Building a superpotential for a power plus a logarithm, one function at a time

In the continuum in three dimensions, H = −∇² + V(r) (ħ = 1, mass ½), with V(r) = ln r − 1/r. Bound the lowest level E with ℓ = 0 and with ℓ = 1 by factorizing H. Errors are relative to the kinetic energy.

Bounds are rounded outwards (lower ones down, upper ones up); bounds on L may have an extra margin. Errors come from the printed numbers, unless stated otherwise.

For ℓ = 0 and any φ(r), let A = d/dr − 1/r + φ. On reduced radial functions H = A†A + L, where L = V + φ′ + 2φ/r − φ², so E ≥ inf L (Barta), as A†A ≥ 0. If the solution of Au = 0 has a finite norm and energy, it gives the upper bound ⟨L⟩. Maximizing inf L is a convex problem. Of 27 candidate terms, each step adds the one that does best and can be rounded and proved in interval arithmetic, with near ties going to the shorter formula. A few of the others, picked by rank, are compared with it, using unrounded and uncertified optima. The tables give each step's bounds, L at a few radii, and the time to round and prove the lower bound. Errors are measured from the middle of the node count's interval.

1. Alone, a constant leaves an error of 21%. Using 1/(5 + r) instead would make it 1.8 times as large, and using e^(−0.2r) instead would make it 1.9 times as large. With φ = 1, L = 1/r − 1 + ln r ≥ −0.001, tightest at r ≈ 1.0. Here u = r exp(−r).
2. Adding 1/(2 + r) removes 96% of the error. That gain would be 95% as large with e^(−0.5r), 85% with r e^(−0.04r²) and under 1% with 1/r. With φ = 1.57 − 1.887/(2 + r), L = 2.14/r − 2.4649 + ln r − 3.774/(r(2 + r)) + 5.92518/(2 + r) − 1.673769/(2 + r)² ≥ 0.203, tightest at r ≈ 0.61 and 2.0. Here u = r (2 + r)^(1.887) exp(−1.57r).
3. Adding r e^(−2r) removes 81% of the error. That gain would be 70% as large with r/(0.25 + r²), 36% with 1/(0.5 + r) and under 1% with 1/r. With φ = 1.62 − 2.1143/(2 + r) + 0.1544r e^(−2r), L = 2.24/r − 2.6244 + ln r − 4.2286/(r(2 + r)) + 6.850332/(2 + r) − 2.35596449/(2 + r)² + 0.4632e^(−2r) − 0.809056r e^(−2r) + 0.65289584r e^(−2r)/(2 + r) − 0.02383936r²e^(−4r) ≥ 0.2098, tightest at r ≈ 0.32, 1.1 and 2.5.

A validated node count gives 0.21136611 < E < 0.21136612, with a kinetic energy near 0.995.
step | lower | error | upper | error | L(0.2) | L(0.69) | L(1.3) | L(2.2) | L(4) | time
1 | −0.001 | 21% | 0.230 | 1.9% | 2.391 | 0.078 | 0.032 | 0.243 | 0.636 | 10 ms
2 | 0.203 | 0.84% | 0.211461 | 0.0095% | 0.3958 | 0.2036 | 0.2057 | 0.2037 | 0.2402 | 30 ms
3 | 0.2098 | 0.16% | 0.2113711 | 0.00050% | 0.2241 | 0.2112 | 0.2100 | 0.2101 | 0.2212 | 70 ms

Refitting without one term multiplies the final unrounded error by 210 (a constant), 50 (1/(2 + r)) and 5.5 (r e^(−2r)). At step 3 the dual optimum (uncertified), the lowest-energy distribution that these terms can't rule out, puts probabilities 0.107, 0.611 and 0.282 at r ≈ 0.326, 1.11 and 2.51. Its ⟨r⟩ ≈ 1.42 and ⟨V⟩ ≈ −0.788 compare with the true 1.43 and −0.783.

For ℓ = 1, L = V + φ′ + 4φ/r − φ².

1. Alone, a constant leaves an error of 16%. Using 1/(10 + r) instead would make it 1.6 times as large, and using e^(−0.1r) instead would make it 1.8 times as large. With φ = 0.8, L = 2.2/r − 0.64 + ln r ≥ 1.148, tightest at r ≈ 2.2. Here u = r² exp(−0.8r).
2. Adding 1/(5 + r) removes 96% of the error. That gain would be 97% as large with r e^(−0.1r). With φ = 1.57 − 5.61/(5 + r), L = 5.28/r − 2.4649 + ln r − 22.44/(r(5 + r)) + 17.6154/(5 + r) − 25.8621/(5 + r)² ≥ 1.2539, tightest at r ≈ 1.9 and 5.6. Here u = r² (5 + r)^(5.61) exp(−1.57r).
3. Adding r/√(1 + r²) removes 93% of the error. That gain would be 92% as large with r/(4 + r²). With φ = 1.404 − 5.373/(5 + r) + 0.14002r/√(1 + r²), L = 4.616/r − 1.971216 + ln r + 0.7001/√(1 + r²) − 0.39317616r/√(1 + r²) − 21.492/(r(5 + r)) + 15.087384/(5 + r) − 0.0196056004r²/(1 + r²) + 1.50465492r/((5 + r)√(1 + r²)) − 23.496129/(5 + r)² − 0.14002r²/(1 + r²)^(3/2) ≥ 1.2585, tightest at r ≈ 1.9 and 3.9.

A validated node count gives 1.25884696 < E < 1.25884697, with a kinetic energy near 0.709.
step | lower | error | upper | error | L(0.7) | L(1.7) | L(2.7) | L(4) | L(6) | time
1 | 1.148 | 16% | 1.277 | 2.6% | 2.146 | 1.185 | 1.168 | 1.296 | 1.518 | 5 ms
2 | 1.2539 | 0.70% | 1.258937 | 0.013% | 1.3916 | 1.2545 | 1.2561 | 1.2560 | 1.2545 | 30 ms
3 | 1.2585 | 0.049% | 1.2588481 | 0.00016% | 1.25894 | 1.25855 | 1.25870 | 1.25852 | 1.26236 | 80 ms

At step 3 the dual optimum (uncertified), the lowest-energy distribution that these terms can't rule out, puts probabilities 0.0194, 0.4843 and 0.4963 at r ≈ 0.647, 1.86 and 3.90. Its ⟨r⟩ ≈ 2.85 and ⟨V⟩ ≈ 0.550 compare with the true 2.86 and 0.550.

These factorizations alone put the excitation energy between 1.0471 and 1.0491.